Three to six bosons with gravity and a Gaussian force in two dimensions: energy bounds

N bosons move in the two-dimensional continuum at zero total momentum, with H = Σpᵢ²/2m + Σv(rᵢⱼ) and
v(r) = −1/r − exp(−r²).
Units are ħ = m = 1. Bound the ground-state energy E for N = 3 to 6, and decide which clusters are stable.

Bounds and ranges are rounded outwards (lower ends down, upper ends up), with pair levels rounded down, and ⟨h⟩ and its terms up. Percentages come from the printed numbers, and those after ≤ are rounded up.

Pair bounds. E is at least the number of pairs times the lowest level of h = −a∇² + v. Dropping each pair's overall motion gives a = 1/(N − 1); the Hall–Post identity Σ(pᵢ − pⱼ)² = NΣpᵢ² − (Σpᵢ)² drops nothing and gives a = 2/N. From above, exp(−Σrᵢⱼ²/2Ns) gives each pair ⟨h⟩ = a/2s − √(π/2)/√s − 1/(1 + 2s). Percentages are gaps to the best upper bound, relative to its size.

N = 3. With a = 0.5, E ≥ 3 × (−2.774) = −8.322 (33%); with a ≈ 0.6667, E ≥ 3 × (−2.181) = −6.543 (4.9%, 0.02 s). At s = 0.212, E ≤ 3 × (1.573 − 3.424) = −5.553; a function of Σrᵢⱼ² reaches −6.031.

N = 4. With a ≈ 0.3333, E ≥ 6 × (−3.88) = −23.28 (51%); with a = 0.5, E ≥ 6 × (−2.78) = −16.68 (7.9%, 0.02 s). At s = 0.132, E ≤ 6 × (1.894 − 4.240) = −14.076; a function of Σrᵢⱼ² reaches −14.888.

N = 5. With a = 0.25, E ≥ 10 × (−4.93) = −49.30 (62%); with a = 0.4, E ≥ 10 × (−3.34) = −33.40 (9.8%, 0.02 s). At s = 0.0903, E ≤ 10 × (2.215 − 5.017) = −28.020; a function of Σrᵢⱼ² reaches −29.269.

N = 6. With a = 0.2, E ≥ 15 × (−5.95) = −89.25 (71%); with a ≈ 0.3333, E ≥ 15 × (−3.88) = −58.20 (11%, 0.02 s). At s = 0.0652, E ≤ 15 × (2.557 − 5.792) = −48.525; a function of Σrᵢⱼ² reaches −50.327.

Upper bounds from sums of K Gaussians exp(−Σcᵢⱼrᵢⱼ²), symmetrized as needed:
system | K | E ≤ | gap to the best lower bound | time
N = 3 | 1 | −5.555 | 16% | 0.04 s
N = 3 | 4 | −6.222 | 5.1% | 0.2 s
N = 3 | 12 | −6.238 | 4.9% | 0.4 s
N = 3 | 32 | −6.238 | 4.9% | 2.5 s
N = 4 | 1 | −14.08 | 17% | 0.02 s
N = 4 | 4 | −15.43 | 8.1% | 0.4 s
N = 4 | 10 | −15.46 | 7.9% | 1.8 s
N = 4 | 24 | −15.46 | 7.9% | 11 s
N = 5 | 1 | −28.02 | 18% | 0.03 s
N = 5 | 2 | −30.21 | 10% | 0.8 s
N = 5 | 6 | −30.41 | 9.8% | 6.4 s
N = 5 | 14 | −30.42 | 9.8% | 45 s
N = 6 | 1 | −48.55 | 18% | 0.2 s
N = 6 | 2 | −52.02 | 12% | 9.8 s
N = 6 | 4 | −52.24 | 11% | 38 s
N = 6 | 7 | −52.29 | 11% | 135 s
Temple's inequality is not used, as it needs ⟨H²⟩, which for this potential and these states diverges.

Uncertified moments, in h's lowest level / in the last trial state:
N | ⟨T⟩ | rms r | R: probability of r < R
3 | 5.551 / 5.285 | 0.7013 / 0.6844 | 0.16: 0.098 / 0.086; 0.49: 0.493 / 0.479; 1.3: 0.944 / 0.954
4 | 13.76 / 12.63 | 0.5499 / 0.5326 | 0.12: 0.093 / 0.074; 0.39: 0.503 / 0.480; 1: 0.939 / 0.954
5 | 27.40 / 24.51 | 0.4535 / 0.4371 | 0.1: 0.096 / 0.073; 0.32: 0.503 / 0.473; 0.87: 0.950 / 0.967
6 | 47.96 / 42.11 | 0.3859 / 0.3702 | 0.086: 0.100 / 0.072; 0.27: 0.501 / 0.466; 0.74: 0.949 / 0.969
Dividing ⟨h⟩'s excess by h's even-parity gap bounds the chance that a pair is outside that level: (−2.0793 + 2.181)/1.995 ≤ 5.1% for N = 3, (−2.576 + 2.78)/2.52 ≤ 8.1% for N = 4, (−3.042 + 3.34)/2.99 ≤ 10% for N = 5 and (−3.486 + 3.88)/3.43 ≤ 12% for N = 6.

Results. Two particles have energy in [−1.5284, −1.5283]. For N = 3, −6.543 ≤ E ≤ −6.238: it is 4.70 to 5.02 below its lowest break-up threshold. For N = 4, −16.68 ≤ E ≤ −15.46: it is 8.9 to 10.5 below its lowest break-up threshold. For N = 5, −33.40 ≤ E ≤ −30.42: it is 13.7 to 18.0 below its lowest break-up threshold. For N = 6, −58.20 ≤ E ≤ −52.29: it is 18.8 to 27.8 below its lowest break-up threshold.